The Neumann gap of a pentomino

A · · ·
B C D E

With ∂ψ/∂n = 0 on the boundary of these 5 unit squares, the continuum −∇² has λ₁ = 0. Bound λ₂. Refine the bounds with high-order elements.

Bounds are rounded outwards (lower ones down, upper ones up). Widths come from the printed bounds.

Let m be the mean of ψ on a square. Over adjacent pairs, Σ(m − m′)² ≤ ∫|∇ψ|², and the variance within the squares is at most ∫|∇ψ|²/π². Adding the variances between and within them gives 1/λ₂ ≤ 1/a + 1/π², where a is the gap of the squares' graph Laplacian.

The graph is a tree. Join every pair of squares by its path. By Cauchy–Schwarz, 5/a is at most the largest total length of the paths through one link.

link | smaller side | sizes | each side's summed distances to it | total length
BC | AB | 2, 3 | 1, 3 | 2×3 + 3×1 + 2×3 = 15
CD | DE | 2, 3 | 1, 3 | 2×3 + 3×1 + 2×3 = 15
AB | A | 1, 4 | 0, 6 | 4 + 6 = 10
DE | E | 1, 4 | 0, 6 | 4 + 6 = 10

So a ≥ 1/3 and λ₂ ≥ 0.322. The Laplacian has the diagonal (1, 2, 2, 2, 1). With 0.381 taken off it, the pivots are 0.619, 0.0035, −285, 1.62, 0.0027. Only C's is negative, so a > 0.381 and λ₂ ≥ 0.366. From above, try a bilinear ψ with these corner values:

−18 −19   ·   ·   ·
−17 −12   5  18  23
−15  −9   5  18  23

Summed from A to E, ∫|∇ψ|² = (156 + 220 + 1464 + 1014 + 150)/6 = 1502/3, ∫ψ² = (9870 + 6430 + 1002 + 5268 + 15204)/36 = 18887/18 and ∫ψ = −1/2. Without its mean, ψ gives λ₂ ≤ 0.478. On triangles of diameter h, Crouzeix–Raviart elements with Liu's correction, and conforming linear ones, give these lower and upper bounds:

h | edges | lower | upper | width/upper | time
1 | 36 | 0.411 | 0.474 | 13% | 7 ms
1/2 | 132 | 0.428 | 0.452 | 5.3% | 9 ms
1/4 | 504 | 0.4349 | 0.4433 | 1.9% | 20 ms
1/8 | 1968 | 0.4373 | 0.4405 | 0.73% | 70 ms (also bounding λ₃ to λ₆)

The finest mesh also proves λ₃ ≥ ρ = 1.83. For a normalized trial state u of energy Λ < ρ and a field σ with div σ = −Λu and σ·n = 0 on the walls, let η² = ∫|σ − ∇u|². Lehmann–Goerisch gives 1/λ₂ ≤ 1/Λ + ρη²/(Λ²(ρ − Λ)).

degree | triangles | η² | lower | upper Λ | width/upper | time
2 | 20 | 0.0053 | 0.4357 | 0.4426 | 1.6% | 7 ms
3 | 44, graded | 7.4×10⁻⁵ | 0.438786 | 0.4388842 | 0.022% | 10 ms
4 | 68, graded | 2.1×10⁻⁶ | 0.4388293 | 0.4388321 | 0.00064% | 20 ms